Barta bounds for the 4fπ level of PN²¹⁺ at R = 0.4

An electron in ℝ³ has H = −½Δ − 15/r_A − 7/r_B in atomic units, with A and B fixed 0.4 apart. With ξ = (r_A+r_B)/0.4 and η = (r_B−r_A)/0.4, 4fπ is ρe^(iφ)f(ξ)g(η), in cylindrical ρ and φ, where f has no node and g has 2 nodes. We enclose its energy E without any integral.

Bounds are rounded outwards (lower ones down, upper ones up). Gaps come from the printed bounds.

For E = −(25/2)p², 2r_Ar_B(H−E) acts on fg as the sum of
X = −(ξ²−1)∂² − 4ξ∂ + p²(ξ²−1) − 8.8ξ and Y = −(1−η²)∂² + 4η∂ + p²(1−η²) − 3.2η.
X's lowest eigenvalue α and Y's third β grow with p and cancel at 4fπ, so α + β ≥ 0 at some p proves E ≥ −(25/2)p². Barta's inequality, applied between the nodes, keeps them within the ranges of Xf/f and Yg/g for trial functions with the right numbers of nodes. These ratios have poles unless Xf and Yg vanish at the nodes.

From below, take p = 1.125, t = (ξ−1)/(ξ+1) in [0,1), and f = (ξ+1)^(1.912) e^(−1.125ξ)h(t). Then Xf/f has the term (2.25×3.912 − 8.8)ξ ≥ 0.002, and the rest is −8.126 − 5.5677t − [t(1−t)²h″ + (2 − 2.676t − 3.824t²)h′]/h. Put h = exp(∫v dt) with v = 0.843. That makes the rest
−9.812 − 4.0225t + 4.6449t² − 0.7106t³,
whose turning and end values are −9.8120 at t = 0, −10.7514 at 0.49 and −9.9002 at 1. Adding the ξ term's 0.002, α ≥ −10.750.
Put g = (η+0.339)(η−0.552)exp(∫v dη) with v = ℓ + (η+0.339)(η−0.552)(−0.01 − 0.001η), where ℓ ≈ 0.3978 + 0.1225η has the least degree that makes Yg vanish at −0.339 and 0.552. Then Yg/g = 1.2656 − 3.2η − 1.2656η² − (1−η²)(0.2846 + 0.0802η + 0.0048η² − 0.0032η³ − 0.0002η⁴ + (2×10⁻⁵)η⁵ + (1×10⁻⁶)η⁶) + 4η(0.3997 + 0.1249η − 0.0098η² − 0.001η³) − (−9.7779 − 1.6831η − 0.4984η² + 0.0396η³ + 0.004η⁴), the last bracket coming from differentiating the factor (η+0.339)(η−0.552). That is
10.7589 + 0.0017η + 0.0120η² + 0.0048η³ − 0.0031η⁴ − 0.0033η⁵ − 0.0002η⁶ + (2×10⁻⁵)η⁷ + (1×10⁻⁶)η⁸,
whose turning and end values are 10.7645 at η = −1, 10.7589 at −0.08 and 10.7710 at 1. So β ≥ 10.758, α + β ≥ 0.008, and E ≥ −(25/2)(1.125)² ≥ −15.83. Here and below, coefficients are shown rounded, but each step and value uses the exact ones.

From above, take p = 1.05, and f = (ξ+1)^(2.19) e^(−1.05ξ)h(t). Then Xf/f has the term (2.1×4.19 − 8.8)ξ ≤ −0.001, and the rest is −8.979 − 6.986t − [t(1−t)²h″ + (2 − 1.82t − 4.38t²)h′]/h. Put h = exp(∫v dt) with v = 1.1. That makes the rest
−11.179 − 6.194t + 7.238t² − 1.21t³,
whose turning and end values are −11.179 at t = 0, −12.619 at 0.49 and −11.345 at 1. Adding the ξ term's −0.001, α ≤ −11.18.
Put g = (η+0.34)(η−0.55)exp(∫v dη) with v ≈ 0.392 + 0.111η, which makes Yg vanish at −0.34 and 0.55. Then Yg/g = 1.103 − 3.2η − 1.103η² − (1−η²)(0.265 + 0.087η + 0.012η²) + 4η(0.392 + 0.111η) − (−9.814 − 1.616η − 0.444η²)
= 10.651 − 0.101η + 0.038η² + 0.087η³ + 0.012η⁴,
whose turning and end values are 10.715 at η = −1, 10.717 at −0.88, 10.622 at 0.48 and 10.688 at 1. So β ≤ 10.72, α + β ≤ −0.46, and E ≤ −(25/2)(1.05)² ≤ −13.7.

At p = 1.125, α's floor −10.750 becomes −13.70 without the coefficient 0.843. At p = 1.125, β's floor 10.758 becomes 9.54 with the node −0.339 at −0.389, 8.66 with the node −0.339 at −0.289, 7.76 with the node 0.552 at 0.502, 8.98 with the node 0.552 at 0.602, 10.723 without the coefficient −0.01 and 10.758 without the coefficient −0.001. Without (ξ+1)^(1.912), Xf/f would fall like −4.3ξ and give no bound.

Tuning p, the nodes and the polynomials in the two exponents, of the listed degrees in t and η, gives these bounds on E. It starts from a fit to the finite-difference results below. The slack is how far the floors lie under α and β at the true p.
degrees | lower | upper | gap/(−E) | slack under α, β | time
0, 2 | −19.3 | −10.7 | 55% | 3, 0.02 | 50 ms
0, 3 | −19.2 | −10.7 | 54% | 3, 0.0007 | 70 ms
1, 4 | −15.8 | −14.4 | 8.9% | 0.07, 0.0001 | 80 ms
1, 5 | −15.8 | −14.4 | 8.9% | 0.07, 2×10⁻⁶ | 90 ms
2, 6 | −15.740 | −15.676 | 0.41% | 0.02, <10⁻⁶ | 90 ms
3, 8 | −15.717 | −15.704 | 0.083% | 0.001, <10⁻⁶ | 0.1 s
4, 10 | −15.7157 | −15.7144 | 0.0083% | 0.0005, <10⁻⁶ | 0.1 s

Finite differences, uncertified, give E ≈ −15.7151 and α = −β ≈ −10.76, with g vanishing at η ≈ −0.339 and 0.552.